⁵⁹Cu in the p3/2–f5/2–p1/2 shell model with a contact force

⁵⁹Cu is modelled as one proton and two neutrons outside an inert ⁵⁶Ni core, in the finite basis of the orbits 1p3/2, 0f5/2 and 1p1/2 at ε = 0, 0.8 and 1.1 MeV. They interact only through the contact force −C b³ δ(r₁ − r₂), for oscillator orbitals of length b, with C = 100 MeV for pairs of isospin 0 and 80 MeV for isospin 1. Bound the ground-state energy E, the lowest of 128 levels.

Bounds are rounded outwards (lower ones down, upper ones up). Gaps come from the printed numbers, and each set of other percentages is rounded to sum to 100%, counting any unlisted rest.

Diagonal elements of the interaction V, in MeV:
p3/2–p3/2, J = 0…3: −2.88, −2.16, −0.58, −2.16
p3/2–f5/2, J = 1…4: −2.46, −0.98, −0.51, −0.98 (T = 0) and 0, −0.19, 0, −0.63 (T = 1)
p3/2–p1/2, J = 1, 2: −3.60, −2.16 (T = 0) and 0, −1.15 (T = 1)
f5/2–f5/2, J = 0…5: −2.92, −1.98, −0.67, −1.11, −0.28, −1.74
f5/2–p1/2, J = 2, 3: −0.55, −1.37 (T = 0) and −0.66, 0 (T = 1)
p1/2–p1/2, J = 0, 1: −1.44, −1.80
Between J = 0 pairs in p3/2, f5/2, p1/2, V ≈ [−2.88, −1.34, −2.04; −1.34, −2.92, −0.95; −2.04, −0.95, −1.44].

Average over all determinants of protons (p3/2)¹, neutrons (p3/2)². Pair counts times means of the unrounded V, isospin 0 then 1, are 1.25·(−2.161) + 1.75·(−0.960) for p3/2–p3/2. With Σε = 0, this centroid gives E ≤ −4.38.

H is the sum over 3 pairs of V + (ε₁ + ε₂)/2, whose lowest eigenvalues, with their (J, T), are at least −5.324 (1, 0), −4.955 (0, 1), −2.761 (1, 0) and −2.200 (3, 0). So E ≥ 3·(−5.324) ≥ −15.98.

Minimizing ⟨H⟩ over two-body density matrices that obey necessary conditions gives a lower bound. Coupled to good angular momentum, the matrix has 63 entries, with ⟨T²⟩ ≥ 3/4. D, Q and G require ⟨O†O⟩ ≥ 0 for O = aa, a†a† and a†a, and T1 and T2 require ⟨O†O + OO†⟩ ≥ 0 for a†a†a† and a†a†a, in blocks labelled by the rank and isospin of O. Where a row's optimum clearly violates a block not yet imposed, one is named.
conditions | blocks, largest size | E ≥ | gap | violated eigenvalue | time
D | 10, 5 | −15.42 | 86% | G(1, 0): −0.21 | 20 ms
DQ | 20, 5 | −15.42 | 86% | G(1, 0): −0.21 | 40 ms
DG | 22, 8 | −11.98 | 28% | T2(3/2, 1/2): −0.034 | 60 ms
DQG | 32, 8 | −11.98 | 28% | T2(3/2, 1/2): −0.034 | 70 ms
+T1 | 45, 22 | −11.98 | 28% | T2(3/2, 1/2): −0.034 | 0.1 s
+T2 | 60, 66 | −11.68 | 23% | – | 0.7 s
From above, Hartree–Fock (0.1 s) gives −7.84 and diagonalization (128 states, 10 ms) gives −10.33. So −11.68 ≤ E ≤ −10.33 MeV, with the lower bound from the +T2 row, whose own certificate isn't printed. Gaps to that upper bound are shares of 5.95 MeV, the trial state's gain below the centroid.

In the trial state, the DQG certificate's squares make up its gap of 1.65 MeV (G 75%, D 25%). Of its 12 G blocks, these matter most. Listed, from unrounded values, are the lowest eigenvalue at the DQ optimum, the MeV lost if the block is dropped, its squares' value in the trial state, and the main transitions in its leading square.
block | eigenvalue | loss | value | transitions
(1, 0) | −0.21 | 2.4 | 1.03 | 44% f5/2→f5/2, 34% p3/2→p3/2, 11% p1/2→p1/2
(2, 0) | −0.03 | 0.023 | 0.08 | 62% f5/2→p1/2, 22% f5/2→p3/2, 13% p1/2→f5/2

The orbits' occupations (uncertified), and the number of pairs in the fullest J = 0 isotriplet, with I the total spin:
optimum | p3/2 | f5/2 | p1/2 | pairs | ⟨I²⟩
DQ | 1.82 | 0.48 | 0.70 | 1.50 | −8.5
DQG | 1.89 | 0.40 | 0.71 | 0.83 | 0.5
+T1 | 1.89 | 0.40 | 0.71 | 0.83 | 0.5
+T2 | 1.98 | 0.28 | 0.74 | 0.74 | 0.7
Hartree–Fock | 2.32 | 0.002 | 0.67 | 0.53 | 7.0
diagonalization | 2.22 | 0.14 | 0.63 | 0.86 | 3.8

Neighbouring nuclei, with the same H, have these two lower bounds and upper bound:
nucleus | DQG | +T2, proton number fixed exactly | E ≤
⁵⁸Cu | −4.98 | −4.98 | −4.97
⁵⁹Cu | −11.98 | −10.74 | −10.33
⁶⁰Cu | −18.08 | −14.42 | −12.08
⁶¹Cu | −22.56 | −17.83 | −16.80
For ⁵⁹Cu itself, fixing the proton number sharpens the result to E ≥ −10.74 MeV. Removing a neutron from ⁵⁹Cu changes E by 5.35 to 5.77 MeV. E(⁵⁸Cu) + E(⁶⁰Cu) − 2E(⁵⁹Cu) is between 1.26 and 4.43, so ⁵⁹Cu lies below its neighbours' mean.